Weighted Anderson clusters for the spin-½ Heisenberg zigzag ladder with unequal legs

Each cell n ∈ ℤ has spins aₙ and bₙ of length ½ (ħ = 1), and

H = Σₙ [−aₙ·bₙ − bₙ·aₙ₊₁ + 0.5 aₙ·aₙ₊₁ + 1.5 bₙ·bₙ₊₁].

Bound the ground-state energy per cell, e, by sharing each coupling among its copies in a finite cluster, equally and then optimally.

Gaps come from the printed, rounded bounds.

If the translates of K add up to H, then e is at least K's lowest level. All bounds are verified and rounded outwards. On the consecutive sites a₁, b₁, a₂, b₂ (written a₁…b₂), equal shares give

K = −(1/2) (a₁·b₁ + a₂·b₂) − b₁·a₂ + (1/2) a₁·a₂ + (3/2) b₁·b₂.

For total spin 0, with a₁ + b₁ of length 0 or 1, the matrix is [[3/4, −3√3/4], [−3√3/4, −3/4]]. The sectors of K begin at −1.5 for total spin 0 (2 multiplets), −1.064 for 1 (3) and 0 for 2 (1). So e ≥ −1.5.

On b₁…b₃, equal shares give

K = −(1/2) (a₂·b₂ + a₃·b₃ + b₁·a₂ + b₂·a₃) + (1/2) a₂·a₃ + (3/4) (b₁·b₂ + b₂·b₃).

The sectors of K begin at −(2 + √53)/8 ≈ −1.16001 for total spin ½ (5 multiplets), −0.731 for 3/2 (4) and 0 for 5/2 (1). So e ≥ −1.161.

The lowest multiplet has ⟨a₂·b₂⟩ = −0.01 and ⟨a₃·b₃⟩ = 0.07; ⟨b₁·a₂⟩ = 0.07 and ⟨b₂·a₃⟩ = −0.01. To first order, moving part of a negative coupling to a copy with a lower mean raises the level. Optimizing and rounding gives

K = −a₂·b₂ − b₂·a₃ + 0.5 a₂·a₃ + 0.75 b₁·b₂ + 0.75 b₂·b₃.

The sectors of K begin at −1.125 for total spin ½, −0.799 for 3/2 and 0 for 5/2. So e ≥ −1.125.

Matrix-product states of bond dimension χ give e ≤ −0.798 (χ = 2), −0.883 (χ = 4), −0.905 (χ = 8), −0.913 (χ = 16) and −0.915 (χ = 32 to 48). For 13 of the 22 clusters tried, picked by their results, the table has the lower bound with equal shares, that level's total spin, and the bound with optimized shares. A gap is the distance to −0.915 as a fraction of |e| ≈ 0.915.

cluster | spins | states | equal shares | total spin | gap | optimized | gap | time
a₁…b₂ | 4 | 16 | −1.5 | 0 | 64% | −1.5 | 64% | 0.01 s
b₁…b₃ | 5 | 32 | −1.161 | ½ | 27% | −1.125 | 23% | 0.02 s
a₁…b₃ | 6 | 64 | −1.061 | 1 | 16% | −1.030 | 13% | 0.01 s
b₁…b₄ | 7 | 128 | −1.082 | ½ | 18% | −1.021 | 12% | 0.02 s
a₁…b₄ | 8 | 256 | −1.098 | 0 | 20% | −1.020 | 11% | 0.2 s
b₁…b₅ | 9 | 512 | −1.027 | ½ | 12% | −0.975 | 6.6% | 0.1 s
a₁…b₅ | 10 | 1024 | −1.006 | 1 | 9.9% | −0.964 | 5.4% | 0.5 s
b₁…b₆ | 11 | 2048 | −1.017 | ½ | 11% | −0.960 | 4.9% | 0.5 s
a₁…b₆ | 12 | 4096 | −1.023 | 0 | 12% | −0.960 | 4.9% | 9 s
a₁…a₇ | 13 | 8192 | −1.016 | ½ | 11% | −0.955 | 4.4% | 7 s
b₁…b₇ | 13 | 8192 | −0.991 | ½ | 8.3% | −0.946 | 3.4% | 7 s
a₁…b₇ | 14 | 16384 | −0.982 | 1 | 7.3% | −0.942 | 3.0% | 11 s
b₁…a₈ | 14 | 16384 | −0.982 | 1 | 7.3% | −0.942 | 3.0% | 12 s

So −0.942 ≤ e ≤ −0.915. The lower bound comes from the row a₁…b₇, by a separate certificate that is not printed. Optimized, b₁…b₅ already beats the −0.982 of 14 spins with equal shares. The cluster a₁…a₇, which cuts b₀·a₁, a₀·a₁, b₀·b₁ on the left and a₇·b₇, a₇·a₈, b₆·b₇ on the right, leaves an optimized gap of 0.040, which is 1.3 times the 0.031 of b₁…b₇, which cuts a₁·b₁, a₁·a₂, b₀·b₁ on the left and b₇·a₈, a₇·a₈, b₇·b₈ on the right. On b₁…b₆ optimizing gains 0.057. With the rest kept equal, reweighting aₙ·bₙ and bₙ·aₙ₊₁ alone recovers 24% of the unrounded gain; aₙ·aₙ₊₁ alone, 13%; bₙ·bₙ₊₁ alone, 68% (separate gains need not add up).

On b₁…a₈, the rounded shares below, listed from left to right, prove e ≥ −0.943. This cluster's −0.942 in the table above uses the shares before rounding. At the optimum, some state of the lowest level gives all copies of a term one mean. The means are uncertified.

term | copies' means at equal shares | new shares | common mean at the optimum | trial state
aₙ·bₙ | −0.03, 0.06, 0.02, 0.04, 0.03, −0.02 | −0.1, −0.18, −0.26, −0.23, −0.17, −0.06 | 0.025 | 0.033
bₙ·aₙ₊₁ | 0.06, 0.02, 0.04, −0.001, 0.06, 0.02, 0.10 | −0.03, −0.15, −0.22, −0.26, −0.21, −0.12, −0.01 | 0.025 | 0.019
aₙ·aₙ₊₁ | −0.64, −0.27, −0.54, −0.34, −0.44, −0.49 | 0.04, 0.09, 0.14, 0.12, 0.08, 0.03 | −0.445 | −0.431
bₙ·bₙ₊₁ | −0.60, −0.34, −0.44, −0.46, −0.33, −0.60 | 0.1, 0.26, 0.38, 0.38, 0.27, 0.11 | −0.446 | −0.432

Periodic rings have the uncertified energies per cell −0.9571 for 6 cells (below [−0.942, −0.915]), −0.8906 for 7 (above) and −0.9382 for 8 (inside).

With coupling J on bₙ·bₙ₊₁, the cluster b₁…b₃ has these rounded best shares. The upper bounds use χ ≤ 16.

J | equal-share bound | shares of aₙ·bₙ | bₙ·aₙ₊₁ | bₙ·bₙ₊₁ | e ≥ | e ≤
0.375 | −0.613 | −1, 0 | 0, −1 | 0.1875, 0.1875 | −0.5625 | −0.443
0.75 | −0.795 | −1, 0 | 0, −1 | 0.375, 0.375 | −0.75 | −0.593
2.25 | −1.530 | −1, 0 | 0, −1 | 1.125, 1.125 | −1.5 | −1.238
3 | −1.900 | −1, 0 | 0, −1 | 1.5, 1.5 | −1.875 | −1.565